11 repelling beads joined by 10 springs into a star with arms of 2, 2, 2, 2 and 2 springs

Classical beads a to k move in three dimensions. Each of the springs ab, bc, cd, cf, ch, cj, de, fg, hi, jk has the energy r²/2, and each of the 55 pairs of beads adds 1/r, r being their distance. Springs can cross. Enclose the lowest energy E₀.

Bounds are rounded outwards (lower ones down, upper ones up), the best c down, and energies in other dimensions up. Unless stated otherwise, gaps come from the printed bounds.

For any w > 0, 1/r ≥ m(w) − wr²/2 with m = (3/2)w^(1/3), and equality at w = 1/r³. Giving each pair a weight w leaves Σ m(w) plus a quadratic form in the positions, with the matrix Ω = L − L(w), where L is the springs' graph Laplacian and L(w) that of the weights. So Ω ⪰ 0 proves E₀ ≥ Σ m(w).

Equal weights. The degrees are 1, 2, 5, 2, 1, 2, 1, 2, 1, 2, 1, and det(λ − L) = λ(λ² − 3λ + 1)⁴(λ² − 8λ + 11). Its lowest nonzero root, 0.382, must cover the eigenvalue 11w of L(w), so w = 0.03472 (rounded down) and E₀ ≥ 26.91.

Paths. There are 10, 15, 20, 10 pairs at graph distances D = 1, 2, 3, 4. Try w = c/D³. By Cauchy–Schwarz a pair's r² is at most D times the sum of r² along a shortest path, so it loads each spring there by c/D², shared equally among such paths. The loads, divided by c, are
bc cd cf ch cj: 1 + 5/4 + 8/9 + 4/16 = 3.3889
ab de fg hi jk: 1 + 1/4 + 4/9 + 4/16 = 1.9444
Loads up to 1 keep Ω ⪰ 0, so c ≈ 0.2951. The unrounded c gives m ≈ 0.9986, 0.4993, 0.3329, 0.2497 and E₀ ≥ 26.63. Testing Ω directly allows c = 0.4256, for 30.08.

Free weights. E is convex in the Gram matrix of the beads, so its minimum in 10 dimensions is easy to find, and its unrounded distances give the best w, here rounded down.
pairs | D | r | w | m | r in 3D
ab de fg hi jk | 1 | 1.224 | 0.545 | 1.2252 | 1.23
bc cd cf ch cj | 1 | 1.619 | 0.235 | 0.9257 | 1.62–1.63
ac ce cg ci ck | 2 | 2.844 | 0.0434 | 0.5271 | 2.85–2.86
bd bf bh bj df dh dj fh fj hj | 2 | 2.560 | 0.0595 | 0.5856 | 2.30–3.26
ad af ah aj be bg bi bk dg di dk ef eh ej fi fk gh gj hk ij | 3 | 3.607 | 0.0213 | 0.4158 | 3.28–4.50
ae ag ai ak eg ei ek gi gk ik | 4 | 4.496 | 0.011 | 0.3336 | 4.04–5.73
Ω has the diagonal 0.282, 0.897, 3.608, 0.897, 0.282, 0.897, 0.282, 0.897, 0.282, 0.897, 0.282, and exact elimination finds only the positive pivots 0.282, 0.164, 0.650, 0.631, 0.0009, 0.560, 0.0007, 0.421, 0.0006, 0.003. So E₀ ≥ 30.89. Weights of 14 digits (<0.01 s) give 30.90, and with the best of 150 descents in 3D,
30.90 ≤ E₀ ≤ 31.16.

Relative to the upper bound, the gap is 14% with equal weights, 15% with paths, 3.5% with the best c and 0.83% with free weights. The relaxed optimum spans 4 dimensions (numerically), with Σx² = 13.4, 13.4, 13.4, 13.4 along its principal axes. The trial has Σx² = 21.7, 16.1, 16.1. Of the gap, from unrounded values, under 0.1% is the quadratic form Ω, and the tangents lose over 99.9%, led by the rows of ad (41.6%), bd (37.1%) and ae (21.2%). The best energies found in 1D (45.78) and in 2D (31.81) obey the same bound.